Testing second-order perturbation theory for a quartic single well

(a) A particle on the line has H = −d²/dx² + V with V = x⁴/20 + x³/5 + x² − 2x (ħ²/2m = 1). E₀ is its lowest energy. Let C be the energy through second order in P = x⁴/20 + x³/5 − 2x. First order is too high and the second-order term is negative, which suggests E₀ ≥ C. Prove or refute this.
(b) As in (a), with V = x⁴/10 + x³/5 + x² − 2x and P = x⁴/10 + x³/5 − 2x.

Bounds are rounded outwards (lower ones down, upper ones up), and in the proof C is rounded towards E₀. Gaps and percentages come from the rounded numbers as printed.

(a) Without P the state is φ = e^(−x²/2), at energy 1. Averaging over the normalized φ², x is Gaussian with mean 0 and variance 1/2, so ⟨x⟩ = 0, ⟨x²⟩ = 1/2, ⟨x³⟩ = 0, ⟨x⁴⟩ = 3/4, ⟨x⁵⟩ = 0, ⟨x⁶⟩ = 15/8, ⟨x⁷⟩ = 0 and ⟨x⁸⟩ = 105/16. Then the first order is ⟨x⁴/20 + x³/5 − 2x⟩ = 3/80. The correction gφ solves −g″ + 2xg′ = −x⁴/20 − x³/5 + 2x + 3/80, and matching powers gives g = −x⁴/160 − x³/30 − 3x²/160 + 9x/10. The second order is
  ⟨g(P − 3/80)⟩ = ⟨−x⁸/3200 − 7x⁷/2400 − 73x⁶/9600 + 43x⁵/800 + 9481x⁴/38400 + 31x³/800 − 23031x²/12800 − 27x/800⟩ = −21/10240 − 73/5120 + 9481/51200 − 23031/25600 = −4677/6400
so C = 1 + 3/80 − 4677/6400 = 1963/6400 < 0.3068.

For real W(x), integrating ‖ψ′ + Wψ‖² by parts gives H = A†A + U, with A = d/dx + W and U = V + W′ − W². As A†A ≥ 0, E₀ ≥ inf U, and a number lies under U if the difference can be written with no negative term. With W = kx² + bx + a, U = (1/20 − k²)x⁴ + (1/5 − 2bk)x³ + (−2ak − b² + 1)x² + (−2ab + 2k − 2)x + b − a², and inf U is largest near a = −0.806, b = 1.08 and k = 0.132. For W = 3x²/20 + 21x/20 − 4/5,
  W′ = 3x/10 + 21/20 and W² = 9x⁴/400 + 63x³/200 + 69x²/80 − 42x/25 + 16/25
  U = 11x⁴/400 − 23x³/200 + 11x²/80 − x/50 + 41/100
  U − 2/5 = (11/400)x²(x − 23/11)² + (1/100)(x − 1)² + 2x²/275 ≥ 0
so E₀ ≥ 2/5 = 0.4. That exceeds C, so the claim is true here.

Upper bound. The mean energy of any trial state is at least E₀. Take ψ = φ = e^(−5(x − 2/3)²/8), so that ψ′/φ = 5/6 − 5x/4. Averaging over the normalized φ², x is Gaussian with mean 2/3 and variance 2/5, so ⟨x⟩ = 2/3, ⟨x²⟩ = 38/45, ⟨x³⟩ = 148/135 and ⟨x⁴⟩ = 3532/2025. Then
  kinetic = ⟨25x²/16 − 25x/12 + 25/36⟩ = 95/72 − 25/18 + 25/36 = 5/8
  potential = ⟨x⁴/20 + x³/5 + x² − 2x⟩ = 883/10125 + 148/675 + 38/45 − 4/3 = −1847/10125
and E₀ ≤ 5/8 − 1847/10125 = 35849/81000 < 0.4426.

A more flexible state does better. Take ψ = (1 − 3x/10)φ with φ = e^(−9(x − 1)²/16), so that ψ′/φ = 27x²/80 − 117x/80 + 33/40. Averaging over the normalized φ², x is Gaussian with mean 1 and variance 4/9, so ⟨x⟩ = 1, ⟨x²⟩ = 13/9, ⟨x³⟩ = 7/3, ⟨x⁴⟩ = 115/27, ⟨x⁵⟩ = 227/27 and ⟨x⁶⟩ = 4343/243. Then
  norm = ⟨9x²/100 − 3x/5 + 1⟩ = 13/100 − 3/5 + 1 = 53/100
  kinetic = ⟨729x⁴/6400 − 3159x³/3200 + 17253x²/6400 − 3861x/1600 + 1089/1600⟩ = 621/1280 − 7371/3200 + 24921/6400 − 3861/1600 + 1089/1600 = 549/1600
  potential = ⟨9x⁶/2000 − 3x⁵/250 + x⁴/50 − 29x³/50 + 11x²/5 − 2x⟩ = 4343/54000 − 227/2250 + 23/270 − 203/150 + 143/45 − 2 = −133/1200
and E₀ ≤ (549/1600 − 133/1200)/(53/100) = 1115/2544 < 0.4383.

So 0.4000 ≤ E₀ ≤ 0.4383, a gap of 3.0% of the zero-point energy (1.27). Numerically (uncertified) E₀ ≈ 0.43668. On the same scale the lower bound misses it by 2.9%, and the upper bounds 0.4426 and 0.4383 by 0.47% and 0.13%. C ≈ 0.30672 lies below the numerical E₀ by 10% of that scale.

(b) Without P the state is φ = e^(−x²/2), at energy 1. Averaging over the normalized φ², x is Gaussian with mean 0 and variance 1/2, so ⟨x⟩ = 0, ⟨x²⟩ = 1/2, ⟨x³⟩ = 0, ⟨x⁴⟩ = 3/4, ⟨x⁵⟩ = 0, ⟨x⁶⟩ = 15/8, ⟨x⁷⟩ = 0 and ⟨x⁸⟩ = 105/16. Then the first order is ⟨x⁴/10 + x³/5 − 2x⟩ = 3/40. The correction gφ solves −g″ + 2xg′ = −x⁴/10 − x³/5 + 2x + 3/40, and matching powers gives g = −x⁴/80 − x³/30 − 3x²/80 + 9x/10. The second order is
  ⟨g(P − 3/40)⟩ = ⟨−x⁸/800 − 7x⁷/1200 − x⁶/96 + 43x⁵/400 + 2377x⁴/9600 + 31x³/400 − 5751x²/3200 − 27x/400⟩ = −21/2560 − 5/256 + 2377/12800 − 5751/6400 = −237/320
so C = 1 + 3/40 − 237/320 = 107/320 < 0.3344.

With W = kx² + bx + a, U = (1/10 − k²)x⁴ + (1/5 − 2bk)x³ + (−2ak − b² + 1)x² + (−2ab + 2k − 2)x + b − a², and inf U is largest near a = −0.770, b = 1.08 and k = 0.171. For W = 7x²/40 + 21x/20 − 3/4,
  W′ = 7x/20 + 21/20 and W² = 49x⁴/1600 + 147x³/400 + 21x²/25 − 63x/40 + 9/16
  U = 111x⁴/1600 − 67x³/400 + 4x²/25 − 3x/40 + 39/80
  U − 7/15 = (x − 2/3)²[(111/1600)(x − 20/37)² + 33/3848] + (1/3120)(x − 5)² ≥ 0
so E₀ ≥ 7/15 > 0.4666. That exceeds C, so the claim is true here.

Upper bound. Take ψ = φ = e^(−5(x − 3/5)²/8), so that ψ′/φ = 3/4 − 5x/4. Averaging over the normalized φ², x is Gaussian with mean 3/5 and variance 2/5, so ⟨x⟩ = 3/5, ⟨x²⟩ = 19/25, ⟨x³⟩ = 117/125 and ⟨x⁴⟩ = 921/625. Then
  kinetic = ⟨25x²/16 − 15x/8 + 9/16⟩ = 19/16 − 9/8 + 9/16 = 5/8
  potential = ⟨x⁴/10 + x³/5 + x² − 2x⟩ = 921/6250 + 117/625 + 19/25 − 6/5 = −659/6250
and E₀ ≤ 5/8 − 659/6250 = 12989/25000 < 0.5196.

A more flexible state does better. Take ψ = (1 − x/3)φ with φ = e^(−11(x − 1)²/20), so that ψ′/φ = 11x²/30 − 22x/15 + 23/30. Averaging over the normalized φ², x is Gaussian with mean 1 and variance 5/11, so ⟨x⟩ = 1, ⟨x²⟩ = 16/11, ⟨x³⟩ = 26/11, ⟨x⁴⟩ = 526/121, ⟨x⁵⟩ = 1046/121 and ⟨x⁶⟩ = 24656/1331. Then
  norm = ⟨x²/9 − 2x/3 + 1⟩ = 16/99 − 2/3 + 1 = 49/99
  kinetic = ⟨121x⁴/900 − 242x³/225 + 407x²/150 − 506x/225 + 529/900⟩ = 263/450 − 572/225 + 296/75 − 506/225 + 529/900 = 59/180
  potential = ⟨x⁶/90 − 2x⁵/45 + 7x⁴/90 − 31x³/45 + 7x²/3 − 2x⟩ = 12328/59895 − 2092/5445 + 1841/5445 − 806/495 + 112/33 − 2 = −4469/59895
and E₀ ≤ (59/180 − 4469/59895)/(49/99) < 0.5115.

So 0.4666 ≤ E₀ ≤ 0.5115, a gap of 3.4% of the zero-point energy (1.33). Numerically (uncertified) E₀ ≈ 0.50868. On the same scale the lower bound misses it by 3.2%, and the upper bounds 0.5196 and 0.5115 by 0.82% and 0.21%. C ≈ 0.33438 lies below the numerical E₀ by 13% of that scale.